The transverse-field Ising model on a 16-site fragment of the triangular lattice, at Γ = 3

With Pauli matrices on 16 sites, H = C − Γ Σ Xᵢ and C = Σ J ZᵢZⱼ over 27 bonds:
J = 1 on the path 1–2–…–5, the path 9–10–…–14, 1–3, 3–5, 4–6, 4–7, 5–7, 5–8, 6–7, 6–10, 6–11, 7–8, 7–11, 7–12, 8–12, 8–13, 9–15, 10–15, 13–16, 14–16
Bound the lowest energy E₀.

Bounds are rounded outwards (lower ones down, upper ones up), and the values g(b) are rounded down before they are summed. Errors come from the printed bounds.

C is least, −9, in 4320 configurations, such as {3,7,10,13} down, which frustrates 1–2, 4–5, 4–6, 5–8, 6–11, 8–12, 9–15, 11–12, 14–16. So −9 − 16×3 = −57 ≤ E₀ ≤ −48, the energy with every X = 1. Give each site half of its bonds' energy, of size at most ½Σ|J|. Xᵢ anticommutes with that, so E₀ ≥ −6×√(3² + 1²) − 9×√(3² + 2²) − √(3² + 3²) ≥ −55.667. That ignores frustration. Sharing out only 0.55C, and bounding the rest by C's minimum, E₀ ≥ −0.45×9 − 6×√(3² + 0.55²) − 9×√(3² + 1.1²) − √(3² + 1.65²) ≥ −54.532.

No off-diagonal element is positive, so E₀ ≥ min Hψ/ψ over configurations, for any ψ > 0 (Barta). Take ψ = r^(C/2) with r = 0.869. If flipping site i raises C by 2bᵢ, then Hψ/ψ = Σ g(bᵢ) with g(b) = −b/2 − 3×0.869ᵇ, which is at least −4.292 at b = 6, −3.711 at 4, −3.266 at 2, −3 at 0, −2.973 at −2, −3.261 at −4, −3.967 at −6. The worst configuration at each value of C:
C | configurations | down spins of the worst | Hψ/ψ
−9 | 4320 | {3,7,10,13} | g(6) + 3g(4) + 12g(0) ≥ −51.425
−5 | 15,498 | {3,7,9,13} | g(6) + 2g(4) + g(2) + 9g(0) + 3g(−2) ≥ −50.899
−1 | 20,232 | {3,7,10} | g(6) + 2g(4) + 8g(0) + 4g(−2) + g(−4) ≥ −50.867
3 | 14,848 | {3,10,13} | 3g(4) + 6g(0) + 6g(−2) + g(−6) ≥ −50.938
7 | 7272 | {3,9,13} | 2g(4) + g(2) + 5g(0) + 5g(−2) + 2g(−4) + g(−6) ≥ −51.042
11 | 2532 | {1,9,13} | g(4) + 2g(2) + 4g(0) + 4g(−2) + 4g(−4) + g(−6) ≥ −51.146
15 | 664 | {1,9,14} | 3g(2) + 3g(0) + 3g(−2) + 6g(−4) + g(−6) ≥ −51.25
19 | 144 | {1,9} | 2g(2) + 2g(0) + 4g(−2) + 7g(−4) + g(−6) ≥ −51.218
23 | 24 | {1} | g(2) + g(0) + 5g(−2) + 8g(−4) + g(−6) ≥ −51.186
27 | 2 | {} | 6g(−2) + 9g(−4) + g(−6) ≥ −51.154
So Barta's bound is E₀ ≥ −51.425.

The eigenvector certifies −49.86951 ≤ E₀ ≤ −49.86950. It has mean X ≈ 0.97, and weight ≈ 0.21 on the 4320 minima of C. Optimized Barta and Rayleigh bounds, with sizes counted after symmetry, and errors from that upper end relative to the 1.8695 that it gains below −48:
  log ψ ∝ C (1 parameter): −51.400 (82%) and −49.853 (0.88%)
  a weight per bond (6 parameters, 0.1 s): −51.046 (63%) and −49.855 (0.78%)
  + ZᵢZⱼ at distance 2 (11 parameters, 0.4 s): −50.064 (10%) and −49.86900 (0.027%)
  + all ZᵢZⱼ (18 parameters, 0.4 s): −50.003 (7.1%) and −49.86933 (<0.01%)
  + any function of each bᵢ (26 parameters, 1 s): −49.897 (1.5%) and −49.86949 (<0.01%)
Minimizing ⟨H⟩ subject only to ⟨O†O⟩ ≥ 0 needs no enumeration. It gives −49.920 (2.7%; 58 moments) with O spanned by 1 and single Paulis, −49.920 (2.7%; 148 moments) with bond ZZ too and −49.87025 (0.040%; 1019 moments, 2 s) with all bond strings.

The two simple lower bounds at other fields, each retuned, with wC shared out among the sites and the rest bounded by C's minimum:
Γ | w | anticommutation ≥ | r | Barta ≥ | E₀ ≤
0.25 | 0.05 | −12.80 | 0.56 | −12.09 | −11.30
1 | 0.2 | −24.18 | 0.736 | −22.04 | −20.24
10 | 1 | −162.53 | 0.9534 | −161.30 | −160.63